Casimir bounds for a Heisenberg magnet on the infinite Lieb lattice

Site i has spin sᵢ and spin vector Sᵢ (ħ = 1), for which its name also stands. Letters name the sites of a cell, subscripts give the cell's coordinates, and H is the sum of h over all translations. Enclose the ground-state energy per cell, e₀, for
  (a) h = 2a₀₀·b₀₀ + 2a₀₀·c₀₀ − a₁₀·b₀₀ − a₀₁·c₀₀, with all spins 5/2
  (b) h = a₀₀·b₀₀ + a₀₀·c₀₀ + 3a₁₀·b₀₀ + 3a₀₁·c₀₀, with spin 3/2 on site a; 2 on sites b and c
  (c) h = a₀₀·b₀₀ + a₀₀·c₀₀ + a₁₀·b₀₀ + a₀₁·c₀₀, with spin 1 on site a; 3/2 on sites b and c
  (d) h = 5a₀₀·b₀₀ + 5a₀₀·c₀₀ + a₁₀·b₀₀ + a₀₁·c₀₀, with spin 1 on site a; 1/2 on sites b and c

Bounds are rounded outwards (lower ones down, upper ones up). Percentages come from the rounded numbers as printed.

(a) Giving each term its own lowest eigenvalue, e₀ ≥ −95/2. Larger blocks can do better, and the addition of angular momenta solves some of them. Translates of a term count as the same term.

If the spins of two groups of sites add up to p ≥ q, the scalar product of their spin vectors is at least −q(p + 1). Allowing stars (a site with some of its neighbours), write h as the sum of the left sides in
  −a₁₀·b₀₀ ≥ −25/4
  −a₀₁·c₀₀ ≥ −25/4
  2a₀₀·(b₀₀ + c₀₀) ≥ −2·(5/2)·6 = −30
So e₀ ≥ −85/2 = −42.5.

For an upper bound, take the state, repeated under the translations (x, y) with x + y even, with
  a₀₀ᶻ = b₁₀ᶻ = c₁₀ᶻ = 5/2, a₁₀ᶻ = b₀₀ᶻ = c₀₀ᶻ = −5/2
A bond between separate factors of the state gives ⟨Sᵢᶻ⟩⟨Sⱼᶻ⟩. Two cells give e₀ ≤ [2·(5/2)·(−5/2) + 2·(5/2)·(−5/2) − (−5/2)·(−5/2) − (−5/2)·(−5/2) + 2·(−5/2)·(5/2) + 2·(−5/2)·(5/2) − (5/2)·(5/2) − (5/2)·(5/2)]/2 = −75/2 = −37.5.

Hence −42.5 ≤ e₀ ≤ −37.5, a gap of 13% of the trial energy's depth below the spectrum's mean (at 0).

(b) Term by term, e₀ ≥ −36.

Allowing stars, write h as the sum of the left sides in
  2a₁₁·(c₁₀ + b₀₁) ≥ −2·(3/2)·5 = −15
  a₁₁·(c₁₀ + b₀₁ + b₁₁ + c₁₁) ≥ −(3/2)·9 = −27/2
The shared terms add up: 2 + 1 = 3 for a₀₁·c₀₀, a₁₀·b₀₀. So e₀ ≥ −57/2 = −28.5.

For an upper bound, take the state, repeated in every cell, with
  c₁₀ + b₀₁ (spin 4) and a₁₁ coupled to spin 5/2 up, with scalar product −15/2 and ⟨c₁₀ᶻ⟩ = ⟨b₀₁ᶻ⟩ = 25/14, ⟨a₁₁ᶻ⟩ = −15/14
In a group of sites at its largest spin p, Sᵢ acts as sᵢ/p times the group's spin, and an inner bond gives sᵢsⱼ. The moments follow from a rule: if spins p and q are coupled to total spin S with Sᶻ = S, the first has the mean z component [S(S+1) + p(p+1) − q(q+1)]/(2S + 2). This gives ⟨h⟩ = (−15/14)·(25/14) + (−15/14)·(25/14) + 3·(−15/4) + 3·(−15/4) = −1290/49 ≤ −26.3265.

Hence −28.5 ≤ e₀ ≤ −26.3265, a gap of 8.3% of the trial energy's depth below the spectrum's mean (at 0).

(c) Term by term, e₀ ≥ −10.

Allowing stars, write h as the sum of the left sides in
  a₁₁·(c₁₀ + b₀₁ + b₁₁ + c₁₁) ≥ −1·7 = −7
So e₀ ≥ −7.

For an upper bound, take the state, repeated under the translations (x, y) with x + y even, with
  c₁₁ + b₀₂ + b₁₂ + c₁₂ (spin 6) and a₁₂ coupled to spin 5 down, with scalar product −7 and ⟨c₁₁ᶻ⟩ = ⟨b₀₂ᶻ⟩ = ⟨b₁₂ᶻ⟩ = ⟨c₁₂ᶻ⟩ = −35/24, ⟨a₁₂ᶻ⟩ = 5/6
  a₀₀ᶻ = 1
Two cells give e₀ ≤ [−35/24 − 35/24 − 7/4 − 7/4 − 7/4 − 7/4 − 35/24 − 35/24]/2 = −77/12 ≤ −6.4166.

Hence −7 ≤ e₀ ≤ −6.4166, a gap of 9.1% of the trial energy's depth below the spectrum's mean (at 0).

(d) Term by term, e₀ ≥ −12.

Allowing stars, write h as the sum of the left sides in
  4a₀₀·(b₀₀ + c₀₀) ≥ −4·1·2 = −8
  a₁₁·(c₁₀ + b₀₁ + b₁₁ + c₁₁) ≥ −1·3 = −3
Here 4 + 1 = 5 for a₀₀·b₀₀, a₀₀·c₀₀. So e₀ ≥ −11.

For an upper bound, take the state, repeated in every cell, with
  a₀₀ and b₀₀ + c₀₀ (spin 1) coupled to spin 0, with scalar product −2
This gives ⟨h⟩ = 5·(−1) + 5·(−1) = −10.

Hence −11 ≤ e₀ ≤ −10, a gap of 10% of the trial energy's depth below the spectrum's mean (at 0).